Pair creation of bosons on a graph of five sites and six bonds

The a are boson annihilation operators. Enclose the lowest eigenvalue E₀ of
  (a) H = 15a₁†a₁ + 15a₂†a₂ + 15a₃†a₃ + 15a₄†a₄ + 15a₅†a₅ + (4a₁a₂ + 4a₁a₃ + 4a₂a₃ + 4a₂a₄ + 4a₃a₄ + 4a₄a₅ + h.c.)
  (b) H = 7a₁†a₁ + 7a₂†a₂ + 7a₃†a₃ + 7a₄†a₄ + 7a₅†a₅ + (2a₁a₂ + 2a₁a₃ + 2a₂a₃ + 2a₂a₄ + 2a₃a₄ + 2a₄a₅ + h.c.)
  (c) H = 14a₁†a₁ + 14a₂†a₂ + 14a₃†a₃ + 14a₄†a₄ + 7a₅†a₅ + (2a₁a₂ + 2a₁a₃ + 2a₂a₃ − 2a₂a₄ − 2a₃a₄ − 2a₄a₅ + h.c.)

Bounds are rounded outwards (lower ones down, upper ones up). Percentages come from the rounded numbers as printed.

(a) Write |A|² for A†A, and share each pair term between the squares of its two sites:
  |6a₁ + a₂† + a₃†|² = 2 + 36a₁†a₁ + a₂†a₂ + a₃†a₃ + (6a₁a₂ + 6a₁a₃ + a₃†a₂ + h.c.)
  |a₁† + 6a₂ + a₃† + a₄†|² = 3 + a₁†a₁ + 36a₂†a₂ + a₃†a₃ + a₄†a₄ + (6a₁a₂ + a₃†a₁ + a₄†a₁ + 6a₂a₃ + 6a₂a₄ + a₄†a₃ + h.c.)
  |2a₁† + 2a₂† + 13a₃ + 2a₄†|² = 12 + 4a₁†a₁ + 4a₂†a₂ + 169a₃†a₃ + 4a₄†a₄ + (4a₂†a₁ + 26a₁a₃ + 4a₄†a₁ + 26a₂a₃ + 4a₄†a₂ + 26a₃a₄ + h.c.)
  |2a₂† + 2a₃† + 13a₄ + 2a₅†|² = 12 + 4a₂†a₂ + 4a₃†a₃ + 169a₄†a₄ + 4a₅†a₅ + (4a₃†a₂ + 26a₂a₄ + 4a₅†a₂ + 26a₃a₄ + 4a₅†a₃ + 26a₄a₅ + h.c.)
  |a₄† + 7a₅|² = 1 + a₄†a₄ + 49a₅†a₅ + (7a₄a₅ + h.c.)
Subtracting these from H with weights 1/3, 1/3, 1/13, 1/13, 2/7 leaves R, where
  273R = −1037 + 644a₁†a₁ + 560a₂†a₂ + 280a₃†a₃ + 293a₄†a₄ + 189a₅†a₅ − (84a₂†a₁ + 91a₃†a₁ + 175a₄†a₁ + 175a₃†a₂ + 84a₄†a₂ + 84a₅†a₂ + 91a₄†a₃ + 84a₅†a₃ + h.c.).
The quadratic part of 273R is (7/3)|−4a₂ − 4a₃ + 9a₅|² + (91/24)|−3a₁ − 7a₂ + 8a₃ − 3a₄|² + (11/40)|−17a₁ + 35a₂ − 17a₄|² + (39/115)|−37a₁ + 23a₄|² + (1521/23)|a₁|², so E₀ ≥ −1037/273 ≥ −3.7986.

For an upper bound, take (8 − a₁†a₂† − a₁†a₃† − a₂†a₃† − a₂†a₄† − a₃†a₄† − a₄†a₅†)|0⟩. With amplitudes v₀ and vᵢⱼ, pair couplings g and frequencies ω, the energy is 2v₀Σ gᵢⱼvᵢⱼ + Σ (ωᵢ + ωⱼ)vᵢⱼ² over the squared norm. So ⟨H⟩ = [16·(−24) + 30 + 30 + 30 + 30 + 30 + 30]/70 = −102/35 ≤ −2.9142.

Hence −3.7986 ≤ E₀ ≤ −2.9142, a gap of 30% of the trial energy's depth below the vacuum (at 0). Numerically (uncertified) E₀ ≈ −3.5757, so the upper bound has 75% of the slack.

(b) Take
  |5a₁ + a₂† + a₃†|² = 2 + 25a₁†a₁ + a₂†a₂ + a₃†a₃ + (5a₁a₂ + 5a₁a₃ + a₃†a₂ + h.c.)
  |a₁† + 5a₂ + a₃† + a₄†|² = 3 + a₁†a₁ + 25a₂†a₂ + a₃†a₃ + a₄†a₄ + (5a₁a₂ + a₃†a₁ + a₄†a₁ + 5a₂a₃ + 5a₂a₄ + a₄†a₃ + h.c.)
  |a₁† + a₂† + 5a₃ + a₄†|² = 3 + a₁†a₁ + a₂†a₂ + 25a₃†a₃ + a₄†a₄ + (a₂†a₁ + 5a₁a₃ + a₄†a₁ + 5a₂a₃ + a₄†a₂ + 5a₃a₄ + h.c.)
  |a₂† + a₃† + 6a₄ + a₅†|² = 3 + a₂†a₂ + a₃†a₃ + 36a₄†a₄ + a₅†a₅ + (a₃†a₂ + 6a₂a₄ + a₅†a₂ + 6a₃a₄ + a₅†a₃ + 6a₄a₅ + h.c.)
  |a₄† + 6a₅|² = 1 + a₄†a₄ + 36a₅†a₅ + (6a₄a₅ + h.c.)
Subtracting these from H with weights 1/5, 1/5, 1/5, 1/6, 1/6 leaves R, where
  30R = −68 + 48a₁†a₁ + 43a₂†a₂ + 43a₃†a₃ + 13a₄†a₄ + 25a₅†a₅ − (6a₂†a₁ + 6a₃†a₁ + 12a₄†a₁ + 11a₃†a₂ + 6a₄†a₂ + 5a₅†a₂ + 6a₄†a₃ + 5a₅†a₃ + h.c.).
The quadratic part of 30R is |−a₂ − a₃ + 5a₅|² + (6/7)|−a₁ + 7a₂ − 2a₃ − a₄|² + (54/35)|−a₁ + 5a₃ − a₄|² + (12/95)|19a₁ − 6a₄|² + (115/19)|a₄|², so E₀ ≥ −34/15 ≥ −2.2667.

For an upper bound, take (8 − a₁†a₂† − a₁†a₃† − a₂†a₃† − a₂†a₄† − a₃†a₄† − a₄†a₅†)|0⟩. So ⟨H⟩ = [16·(−12) + 14 + 14 + 14 + 14 + 14 + 14]/70 = −54/35 ≤ −1.5428.

Hence −2.2667 ≤ E₀ ≤ −1.5428, a gap of 47% of the trial energy's depth below the vacuum (at 0). Numerically E₀ ≈ −1.9589, so the upper bound has 57% of the slack.

(c) Take
  |13a₁ + a₂† + a₃†|² = 2 + 169a₁†a₁ + a₂†a₂ + a₃†a₃ + (13a₁a₂ + 13a₁a₃ + a₃†a₂ + h.c.)
  |a₁† + 13a₂ + a₃† − a₄†|² = 3 + a₁†a₁ + 169a₂†a₂ + a₃†a₃ + a₄†a₄ + (13a₁a₂ + a₃†a₁ − a₄†a₁ + 13a₂a₃ − 13a₂a₄ − a₄†a₃ + h.c.)
  |a₁† + a₂† + 13a₃ − a₄†|² = 3 + a₁†a₁ + a₂†a₂ + 169a₃†a₃ + a₄†a₄ + (a₂†a₁ + 13a₁a₃ − a₄†a₁ + 13a₂a₃ − a₄†a₂ − 13a₃a₄ + h.c.)
  |−2a₂† − 2a₃† + 26a₄ − 3a₅†|² = 17 + 4a₂†a₂ + 4a₃†a₃ + 676a₄†a₄ + 9a₅†a₅ + (4a₃†a₂ − 52a₂a₄ + 6a₅†a₂ − 52a₃a₄ + 6a₅†a₃ − 78a₄a₅ + h.c.)
  |−a₄† + 12a₅|² = 1 + a₄†a₄ + 144a₅†a₅ − (12a₄a₅ + h.c.)
Subtracting these from H with weights 1/13, 1/13, 1/13, 1/52, 1/24 leaves R, where
  312R = −307 + 264a₁†a₁ + 240a₂†a₂ + 240a₃†a₃ + 251a₄†a₄ + 258a₅†a₅ − (24a₂†a₁ + 24a₃†a₁ − 48a₄†a₁ + 48a₃†a₂ − 24a₄†a₂ + 36a₅†a₂ − 24a₄†a₃ + 36a₅†a₃ + h.c.).
Its quadratic part is diagonally dominant, hence nonnegative, so E₀ ≥ −307/312 ≥ −0.9840.

For an upper bound, take (14 − a₁†a₂† − a₁†a₃† − a₂†a₃† + a₂†a₄† + a₃†a₄† + a₄†a₅†)|0⟩. So ⟨H⟩ = [28·(−12) + 28 + 28 + 28 + 28 + 28 + 21]/202 = −175/202 ≤ −0.8663.

Hence −0.9840 ≤ E₀ ≤ −0.8663, a gap of 14% of the trial energy's depth below the vacuum (at 0). Numerically E₀ ≈ −0.9310, so the upper bound has 55% of the slack.